Exactly solvable pieces for the SU(3) Heisenberg model on the frustrated bilayer anisotropic triangular lattice, J = (1, 1, 1/4, 1/4, 1/2)

SU(3) spins, each with three colours, sit on the infinite frustrated bilayer anisotropic triangular lattice. Its 2D cell has two sites (A1, A2), and A1(0,1) is A1 shifted by (0,1) cells. Each cell's 13 bonds form five symmetry classes:
class 1, J₁ = 1: A1–A1(0,1), A1–A1(1,−1), A2–A2(0,1), A2–A2(1,−1) (in a layer, making separate nets)
class 2, J₂ = 1: A1–A1(1,0), A2–A2(1,0) (in a layer, making chains)
class 3, J₃ = 1/4: A1–A2 (rungs, making dimers)
class 4, J₄ = 1/4: A1–A2(0,1), A1–A2(0,−1), A1–A2(1,−1), A1–A2(−1,1) (diagonals between the layers, making separate nets)
class 5, J₅ = 1/2: A1–A2(1,0), A1–A2(−1,0) (diagonals between the layers, making chains)
H = Σ J Pᵢⱼ counts each bond once, and Pᵢⱼ swaps two sites' colours. Bound the ground-state energy per site, e.

Decimal bounds are rounded outwards (lower ones down, upper ones up). Gaps and percentages come from the printed numbers.

Let pₖ be the mean of ⟨P⟩ over class k. The classes have 2, 1, 1/2, 2 and 1 bonds per site, so e = 2p₁ + p₂ + (1/8)p₃ + (1/2)p₄ + (1/2)p₅. An operator inequality on a small piece, averaged over its symmetry copies, constrains p₁, p₂, p₃, p₄ and p₅ in any state. Minimizing e under such constraints gives a lower bound. A piece's sites are numbered as listed. The sum C of all swaps within a set equals Σ (column − row) over the boxes of its Young diagram, which has at most three rows, and subsets' diagrams combine by the Littlewood–Richardson rule. Diagrams are given by row lengths, in the order of the C terms.

Single bonds allow −1 ≤ p₁, p₂, p₃, p₄, p₅ ≤ 1, so e ≥ −33/8, with the optimum p = (−1, −1, −1, −1, −1).

Stars.
(a) On the seven-arm star {A1, A2, A1(1,0), A1(−1,0), A1(0,1), A1(0,−1), A1(1,−1), A1(−1,1)}, P₁₂+P₁₃+P₁₄+P₁₅+P₁₆+P₁₇+P₁₈ = C(1…8) − C(2…8) has minimum −2, at [4,3,1] [4,3] (C = 4, 6), [5,2,1] [5,2] (C = 7, 9) and [6,1,1] [6,1] (C = 12, 14), and next −1. Its bonds 1–5, 1–6, 1–7, 1–8 (class 1), 1–3, 1–4 (class 2) and 1–2 (class 3) give 4p₁ + 2p₂ + p₃ ≥ −2, which the last optimum's −7 violates.
(b) On the eight-arm star {A1, A1(1,0), A1(−1,0), A1(0,1), A1(0,−1), A2(1,0), A2(−1,0), A1(1,−1), A1(−1,1)}, P₁₂+P₁₃+P₁₄+P₁₅+P₁₆+P₁₇+P₁₈+P₁₉ = C(1…9) − C(2…9) has minimum −2, at [4,4,1] [4,4] (C = 6, 8), [5,3,1] [5,3] (C = 8, 10), [6,2,1] [6,2] (C = 12, 14) and others, and next −1. Its bonds 1–4, 1–5, 1–8, 1–9 (class 1), 1–2, 1–3 (class 2) and 1–6, 1–7 (class 5) give 4p₁ + 2p₂ + 2p₅ ≥ −2, which the last optimum's −8 violates.
(c) On the ten-arm star {A1, A1(1,0), A1(−1,0), A1(0,1), A1(0,−1), A2(0,1), A2(0,−1), A1(1,−1), A1(−1,1), A2(1,−1), A2(−1,1)}, P₁₂+P₁₃+P₁₄+P₁₅+P₁₆+P₁₇+P₁₈+P₁₉+P₁,₁₀+P₁,₁₁ = C(1…11) − C(2…11) has minimum −2, at [5,5,1] [5,5] (C = 13, 15), [6,4,1] [6,4] (C = 15, 17), [7,3,1] [7,3] (C = 19, 21) and others, and next −1. Its bonds 1–4, 1–5, 1–8, 1–9 (class 1), 1–2, 1–3 (class 2) and 1–6, 1–7, 1–10, 1–11 (class 4) give 4p₁ + 2p₂ + 4p₄ ≥ −2, which the last optimum's −10 violates.
By (a), (b) and (c), e = (1/8)(4p₁ + 2p₂ + p₃) + (1/4)(4p₁ + 2p₂ + 2p₅) + (1/8)(4p₁ + 2p₂ + 4p₄) ≥ −1/4 − 1/2 − 1/4 = −1, now at p = (−1/2, 0, 0, 0, 0).

Simplices gain nothing, as p = (−1/2, 0, 0, 0, 0) still satisfies all 12 inequalities kept for these pieces, which aren't listed here.

Complete multipartite pieces gain nothing, as p = (−1/2, 0, 0, 0, 0) still satisfies all 96 inequalities kept for these pieces, which aren't listed here.

Pieces with weighted inner bonds.
(d) On the 8-site piece {A1, A2, A1(0,1), A2(0,1), A1(1,0), A2(1,0), A1(−1,1), A2(−1,1)}, the sum of the 24 swaps = C(1…8) − C(5…8) + C(7,8) + C(5,6) has minimum −2, at [3,3,2] [2,2] [1,1] [1,1] (C = 0, 0, −1, −1), [3,3,2] [3,1] [2] [1,1] (C = 0, 2, 1, −1) and [4,2,2] [4] [2] [2] (C = 2, 6, 1, 1), up to swapping like groups of sites, and next 0. Its six class-1, four class-2, four class-3, six class-4 and four class-5 bonds give 6p₁ + 4p₂ + 4p₃ + 6p₄ + 4p₅ ≥ −2, which the last optimum's −3 violates.
(e) The 8-site piece {A1, A2, A1(1,0), A2(1,0), A1(0,1), A2(0,1), A1(1,−1), A2(1,−1)} has the levels of (d). Its eight class-1, two class-2, four class-3, eight class-4 and two class-5 bonds give 8p₁ + 2p₂ + 4p₃ + 8p₄ + 2p₅ ≥ −2, which the last optimum's −4 violates.
The new optimum also rests on a piece of an earlier kind.
(f) On the six-arm star {A1, A1(1,0), A1(−1,0), A1(0,1), A1(0,−1), A1(1,−1), A1(−1,1)}, P₁₂+P₁₃+P₁₄+P₁₅+P₁₆+P₁₇ = C(1…7) − C(2…7) has minimum −2, at [3,3,1] [3,3] (C = 1, 3), [4,2,1] [4,2] (C = 3, 5) and [5,1,1] [5,1] (C = 7, 9), and next −1. Its bonds 1–4, 1–5, 1–6, 1–7 (class 1) and 1–2, 1–3 (class 2) give 4p₁ + 2p₂ ≥ −2, which the last optimum's −2 just meets.
By (f), (b), (c), (d) and (e), e = (17/96)(4p₁ + 2p₂) + (19/96)(4p₁ + 2p₂ + 2p₅) + (7/96)(4p₁ + 2p₂ + 4p₄) + (1/48)(6p₁ + 4p₂ + 4p₃ + 6p₄ + 4p₅) + (1/96)(8p₁ + 2p₂ + 4p₃ + 8p₄ + 2p₅) ≥ −17/48 − 19/48 − 7/48 − 1/24 − 1/48 = −23/24, now at p = (−1/3, −1/3, 1/3, 0, 0).

Trial states give upper bounds.
A group of n sites, antisymmetrized in n colours, has P = −1 inside. Between groups of n and m sites with s colours in common, ⟨P⟩ = s/(nm).
Colour {A1, A1(−1,0), A1(0,−1)} with 1,2,3 and {A2, A2(−1,0), A2(0,−1)} with 1,2,3, and repeat by (1,1) and (1,−2). Then p₁ = (4 × (−1) + 8 × 1/3)/12 = −1/9, p₂ = (2 × (−1) + 4 × 1/3)/6 = −1/9, p₃ = 1/3, p₄ = 1/3 and p₅ = 1/3, so e ≤ 1/24 < 0.0417.
Random colours have e = 11/8, and the trial state gains 4/3 on that.

Each row keeps the pieces above it, except in the last column. Gaps run from the exact fractions above to the 1/24 of the trial state, relative to that gain.
pieces added | inequalities kept for these pieces (the strongest for each left side) | e ≥ | gap | e ≥ from these and single bonds
single bonds | 10 | −4.1250 | 313% | −4.1250
stars | 58 | −1.0000 | 78% | −1.0000
simplices | 12 | −1.0000 | 78% | −2.8750
complete multipartite pieces | 96 | −1.0000 | 78% | −1.4375
pieces with weighted inner bonds | 2609 | −0.9584 | 75% | −1.3119
The last column also rests on:
  2p₁ + p₂ + p₃ + p₄ + p₅ ≥ −2, from equal weights on the tetrahedron {A1, A2, A2(1,0), A2(0,1)}
  4p₁ ≥ −2, from equal weights on the square {A1, A1(1,0), A1(0,1), A1(1,−1)} (opposite corners first)
  2p₁ + 2p₂ ≥ −2, from equal weights on the square {A1, A1(0,1), A1(1,0), A1(−1,1)} (opposite corners first)
  4p₂ + p₃ + 4p₅ ≥ −3, from equal weights on the complete multipartite graph of 1 + 1 + 4 sites {A1, A2, A1(1,0), A1(−1,0), A2(1,0), A2(−1,0)}
  4p₁ + p₂ + 2p₃ + 2p₅ ≥ −3, from equal weights on the complete multipartite graph of 1 + 1 + 4 sites {A1, A1(1,0), A2, A1(0,1), A2(1,0), A1(1,−1)}
  8p₁ + 4p₂ + 8p₄ + 4p₅ ≥ −4, from equal weights on the complete bipartite graph of 2 + 12 sites {A1, A2, A1(1,0), A1(−1,0), A1(0,1), A1(0,−1), A2(1,0), A2(−1,0), A2(0,1), A2(0,−1), A1(1,−1), A1(−1,1), A2(1,−1), A2(−1,1)}
  5p₁ + 4p₂ ≥ −5, from weights 3 (2–3, 2–4) and 1 (1–2, 1–3, 1–4) on the braced square {A1, A1(0,1), A1(1,0), A1(−1,1)}
  4p₂ + p₃ + 2p₅ ≥ −3, from weights 1 (1–2, 1–3, 1–4, 1–5, 1–6, 4–5, 4–6) on the 6-site piece {A1, A1(1,0), A1(−1,0), A2, A2(1,0), A2(−1,0)}
  8p₁ + 2p₂ ≥ −4, from weights 1 (1–2, 1–3, 1–4, 1–5, 1–6, 1–7, 2–3, 2–4, 5–6, 5–7) on the 7-site piece {A1, A1(1,0), A1(0,1), A1(1,−1), A1(−1,0), A1(0,−1), A1(−1,1)}
  10p₁ + 9p₂ + p₃ + 10p₄ + 9p₅ ≥ −9, from weights 3 (1–4, 1–5, 1–6, 1–7, 2–4, 2–5, 2–6, 2–7, 3–4, 3–5, 3–6, 3–7) and 1 (1–2, 1–3, 2–3) on the 7-site piece {A1, A2, A1(0,1), A1(1,0), A2(1,0), A1(−1,1), A2(−1,1)}
  for simplices, e = p₁ + (1/2)p₂ + (3/8)(−p₃) + (1/2)(2p₁ + p₂ + p₃ + p₄ + p₅) ≥ −1 − 1/2 − 3/8 − 1 = −23/8
  for complete multipartite pieces, e = (19/96)(4p₁) + (13/48)(2p₁ + 2p₂) + (1/24)(4p₂ + p₃ + 4p₅) + (1/24)(4p₁ + p₂ + 2p₃ + 2p₅) + (1/16)(8p₁ + 4p₂ + 8p₄ + 4p₅) ≥ −19/48 − 13/24 − 1/8 − 1/8 − 1/4 = −23/16
  for pieces with weighted inner bonds, e = (19/902)(5p₁ + 4p₂) + (11/328)(4p₂ + p₃ + 2p₅) + (629/3608)(8p₁ + 2p₂) + (7/164)(10p₁ + 9p₂ + p₃ + 10p₄ + 9p₅) + (1/82)(6p₁ + 4p₂ + 4p₃ + 6p₄ + 4p₅) ≥ −95/902 − 33/328 − 629/902 − 63/164 − 1/41 = −4733/3608
Of the inequalities kept in all rows together, 2759 aren't printed above, as no bound in the table needs them.

So −0.9584 ≤ e ≤ 0.0417. The trial state leaves slack 4/3 in (f), 2 in (b), 8/3 in (c), 50/9 in (d) and 50/9 in (e). Multiplied by 17/96, 19/96, 7/96, 1/48 and 1/96, that is 23.6%, 39.6%, 19.4%, 11.6% and 5.8% of the gap of 1. With e ≤ 1/24, single bonds and the lettered inequalities force p₁ ≤ 0.834; p₄ ≥ −0.878.

Varying J₄ alone also uses:
  4p₄ ≥ −2, from equal weights on the four-arm star {A1, A2(0,1), A2(0,−1), A2(1,−1), A2(−1,1)}
  2p₂ + 4p₄ ≥ −2, from equal weights on the six-arm star {A1, A1(1,0), A1(−1,0), A2(0,1), A2(0,−1), A2(1,−1), A2(−1,1)}
  4p₁ + 2p₂ + 4p₄ + 2p₅ ≥ −2, from equal weights on the twelve-arm star {A1, A1(1,0), A1(−1,0), A1(0,1), A1(0,−1), A2(1,0), A2(−1,0), A2(0,1), A2(0,−1), A1(1,−1), A1(−1,1), A2(1,−1), A2(−1,1)}
The bound is then a broken line:
J₄ | optimal p | e ≥
0 to 5/48 | (−2/5, −1/5, 0, 1/5, 0) | −1 + (2/5)J₄
5/48 to 1 | (−1/3, −1/3, 1/3, 0, 0) | −23/24
1 to 17/16 | (0, −1/3, 1/3, −1/3, 0) | −7/24 − (2/3)J₄
17/16 to 2 | (0, 0, 1/2, −1/2, 0) | 1/16 − J₄